A ground-state mean from energy bounds: a compass model in a field on an infinite decorated chain of three sites per cell

Each site has a spin ½ with Pauli matrices X, Y, Z, and a string is a product of these. H is the sum of h over all shifts of the site numbers by multiples of 3. Its ground-state energy is e₀ for each copy of h. Enclose ⟨O⟩ in any ground state that those shifts leave unchanged, for
  (a) h = −4Y₁Y₃ − X₂X₃ − Z₂Z₄ − Z₃Z₆ − 2X₁ − 2X₂ − X₃ − Z₁ − Z₂ − Z₃
    O = Z₂Z₄ + Z₃Z₆
  (b) h = −Z₁Z₃ − Y₂Y₃ − 2X₂X₄ − X₃X₆ − X₁ − 2X₂ − X₃
    O = X₁ + X₂ + X₃
  (c) h = −Z₁Z₃ − 3X₂X₃ − Y₂Y₄ − 3Y₃Y₆ − 2Y₁ − Y₂ − 2Y₃
    O = Z₁Z₃

Bounds are rounded outwards (lower ones down, upper ones up). Percentages come from the rounded numbers as printed.

(a) For an upper bound, take these blocks side by side (unnormalized, with Z = 1 on ↑), repeated every three sites:
  7|↑↑⟩ + 4|↑↓⟩ + 5|↓↑⟩ − |↓↓⟩ on sites 1 and 3, with ⟨X₁⟩ = 62/91, ⟨Z₁⟩ = 3/7, ⟨X₃⟩ = 46/91, ⟨Z₃⟩ = 57/91, ⟨Y₁Y₃⟩ = 54/91
  5|↑⟩ + 3|↓⟩ on site 2, with ⟨X₂⟩ = 15/17, ⟨Z₂⟩ = 8/17
A term's mean is the product of its parts' means in the blocks. This gives ⟨h⟩ = −4·(54/91) − (15/17)·(46/91) − (8/17)·(3/7) − (57/91)·(57/91) − 2·(62/91) − 2·(15/17) − 46/91 − 3/7 − 8/17 − 57/91 ≤ −8.5720.

From here on, consider only states that H's shifts leave unchanged, so that a string and its shifts have the same mean. If K = h + λO has ⟨K⟩ ≥ L in every such state, then in a ground state λ⟨O⟩ is at least L minus the trial energy.

For λ = 1, K = −4Y₁Y₃ − X₂X₃ − 2X₁ − 2X₂ − X₃ − Z₁ − Z₂ − Z₃. On any set of mutually anticommuting strings P, Σ⟨P⟩² ≤ 1, because the operator Σ⟨P⟩P has the mean Σ⟨P⟩² and squares to that same number. These inequalities can be added with weights. The weighted sets
  3 × {X₂, Z₂}
  4 × {Y₁Y₃, X₁, Z₁}
  2 × {Y₁Y₃, X₃, Z₃}
  2 × {Y₁Y₃, X₂X₃, Z₃}
add up to 8⟨Y₁Y₃⟩² + 2⟨X₂X₃⟩² + 4⟨X₁⟩² + 3⟨X₂⟩² + 2⟨X₃⟩² + 4⟨Z₁⟩² + 3⟨Z₂⟩² + 4⟨Z₃⟩² ≤ 11. By Cauchy–Schwarz, with each squared coupling divided by its coefficient in that sum,
  ⟨K⟩² ≤ 11·(16/8 + 1/2 + 4/4 + 4/3 + 1/2 + 1/4 + 1/3 + 1/4) = 407/6,
so ⟨O⟩ ≥ (−√(407/6) + 8.572) ≥ 0.335.

For λ = −3, K = −4Y₁Y₃ − X₂X₃ − 4Z₂Z₄ − 4Z₃Z₆ − 2X₁ − 2X₂ − X₃ − Z₁ − Z₂ − Z₃. The weighted sets
  2 × {X₂, Z₂}
  2 × {Y₁Y₃, X₁, Z₁}
  2 × {Y₁Y₃, X₃, Z₃}
  3 × {Z₂Z₄, X₂}
  5 × {Y₁Y₃, X₂X₃, Z₃Z₆}
  3 × {Y₁Y₃, Z₃Z₆, X₃}
  5 × {Z₂Z₄, Y₄Y₆, X₄}
add up to 17⟨Y₁Y₃⟩² + 5⟨X₂X₃⟩² + 8⟨Z₂Z₄⟩² + 8⟨Z₃Z₆⟩² + 7⟨X₁⟩² + 5⟨X₂⟩² + 5⟨X₃⟩² + 2⟨Z₁⟩² + 2⟨Z₂⟩² + 2⟨Z₃⟩² ≤ 22. By Cauchy–Schwarz,
  ⟨K⟩² ≤ 22·(16/17 + 1/5 + 16/8 + 16/8 + 4/7 + 4/5 + 1/5 + 1/2 + 1/2 + 1/2) = 107503/595,
so ⟨O⟩ ≤ (√(107503/595) − 8.572)/3 ≤ 1.624.

Hence 0.335 ≤ ⟨O⟩ ≤ 1.624, which is 32% of [−2, 2]. Numerically (uncertified, on a ring of 12 sites) ⟨O⟩ ≈ 0.728.

(b) For an upper bound, take the state, repeated every three sites:
  6|↑↑↑⟩ + 5|↑↑↓⟩ + 5|↑↓↑⟩ + 6|↑↓↓⟩ + 6|↓↑↑⟩ + 5|↓↑↓⟩ + 5|↓↓↑⟩ + 6|↓↓↓⟩ on sites 2, 4 and 6, with ⟨X₂⟩ = 1, ⟨Y₂⟩ = ⟨Y₆⟩ = 0, ⟨X₄⟩ = ⟨X₆⟩ = ⟨X₂X₄⟩ = 60/61, ⟨Z₄Z₆⟩ = 11/61
This gives ⟨h⟩ = −11/61 − 2·(60/61) − (60/61)·(60/61) − 60/61 − 2 − 60/61 ≤ −7.0822.

For λ = 1, K = −Z₁Z₃ − Y₂Y₃ − 2X₂X₄ − X₃X₆ − X₂. The weighted sets
  2 × {Y₂Y₃, X₂}
  1 × {Y₂Y₃, X₂X₄}
  2 × {Z₁Z₃, Y₂Y₃, X₃X₆}
  3 × {X₂X₄, Z₄Z₆}
add up to 5⟨Z₁Z₃⟩² + 5⟨Y₂Y₃⟩² + 4⟨X₂X₄⟩² + 2⟨X₃X₆⟩² + 2⟨X₂⟩² ≤ 8. By Cauchy–Schwarz,
  ⟨K⟩² ≤ 8·(1/5 + 1/5 + 4/4 + 1/2 + 1/2) = 96/5,
so ⟨O⟩ ≥ (−√(96/5) + 7.0822) ≥ 2.700.

For λ = −4, K = −Z₁Z₃ − Y₂Y₃ − 2X₂X₄ − X₃X₆ − 5X₁ − 6X₂ − 5X₃. The weighted sets
  5 × {Z₁Z₃, X₁}
  5 × {Z₁Z₃, Y₂Y₃, X₃}
  6 × {Y₂Y₃, X₂}
  1 × {Y₂Y₃, X₂X₄}
  1 × {Z₁Z₃, Y₂Y₃, X₃X₆}
  1 × {X₂X₄, Z₄Z₆}
add up to 12⟨Z₁Z₃⟩² + 13⟨Y₂Y₃⟩² + 2⟨X₂X₄⟩² + ⟨X₃X₆⟩² + 5⟨X₁⟩² + 6⟨X₂⟩² + 5⟨X₃⟩² ≤ 19. By Cauchy–Schwarz,
  ⟨K⟩² ≤ 19·(1/12 + 1/13 + 4/2 + 1 + 25/5 + 36/6 + 25/5) = 56791/156,
so ⟨O⟩ ≤ (√(56791/156) − 7.0822)/4 ≤ 3.000.

Hence 2.700 ≤ ⟨O⟩ ≤ 3.000, which is 5.0% of [−3, 3]. Numerically ⟨O⟩ ≈ 2.952.

(c) For an upper bound, take these blocks side by side, repeated every three sites:
  |↑⟩ + i|↓⟩ on site 1, with ⟨Y₁⟩ = 1, ⟨Z₁⟩ = 0
  −3i|↑↑⟩ + 4|↑↓⟩ + 4|↓↑⟩ + 3i|↓↓⟩ on sites 2 and 3, with ⟨Y₂⟩ = ⟨Y₃⟩ = 24/25, ⟨Z₃⟩ = 0, ⟨X₂X₃⟩ = 7/25
This gives ⟨h⟩ = −3·(7/25) − 24/25 − 3·(24/25)·(24/25) − 2 − 24/25 − 2·(24/25) = −9.4448.

For λ = 2, K = Z₁Z₃ − 3X₂X₃ − Y₂Y₄ − 3Y₃Y₆ − 2Y₁ − Y₂ − 2Y₃. The weighted sets
  1 × {X₂X₃, Y₂}
  2 × {Z₁Z₃, Y₁}
  2 × {Z₁Z₃, X₂X₃, Y₃}
  1 × {X₂X₃, Y₂Y₄}
  3 × {Z₁Z₃, X₂X₃, Y₃Y₆}
add up to 7⟨Z₁Z₃⟩² + 7⟨X₂X₃⟩² + ⟨Y₂Y₄⟩² + 3⟨Y₃Y₆⟩² + 2⟨Y₁⟩² + ⟨Y₂⟩² + 2⟨Y₃⟩² ≤ 9. By Cauchy–Schwarz,
  ⟨K⟩² ≤ 9·(1/7 + 9/7 + 1 + 9/3 + 4/2 + 1 + 4/2) = 657/7,
so ⟨O⟩ ≥ (−√(657/7) + 9.4448)/2 ≥ −0.122.

For λ = −2, K = −3Z₁Z₃ − 3X₂X₃ − Y₂Y₄ − 3Y₃Y₆ − 2Y₁ − Y₂ − 2Y₃. The weighted sets
  1 × {X₂X₃, Y₂}
  2 × {Z₁Z₃, Y₁}
  2 × {Z₁Z₃, X₂X₃, Y₃}
  1 × {X₂X₃, Y₂Y₄}
  3 × {Z₁Z₃, X₂X₃, Y₃Y₆}
add up to 7⟨Z₁Z₃⟩² + 7⟨X₂X₃⟩² + ⟨Y₂Y₄⟩² + 3⟨Y₃Y₆⟩² + 2⟨Y₁⟩² + ⟨Y₂⟩² + 2⟨Y₃⟩² ≤ 9. By Cauchy–Schwarz,
  ⟨K⟩² ≤ 9·(9/7 + 9/7 + 1 + 9/3 + 4/2 + 1 + 4/2) = 729/7,
so ⟨O⟩ ≤ (√(729/7) − 9.4448)/2 ≤ 0.381.

Hence −0.122 ≤ ⟨O⟩ ≤ 0.381, which is 25% of [−1, 1]. Numerically ⟨O⟩ ≈ 0.091.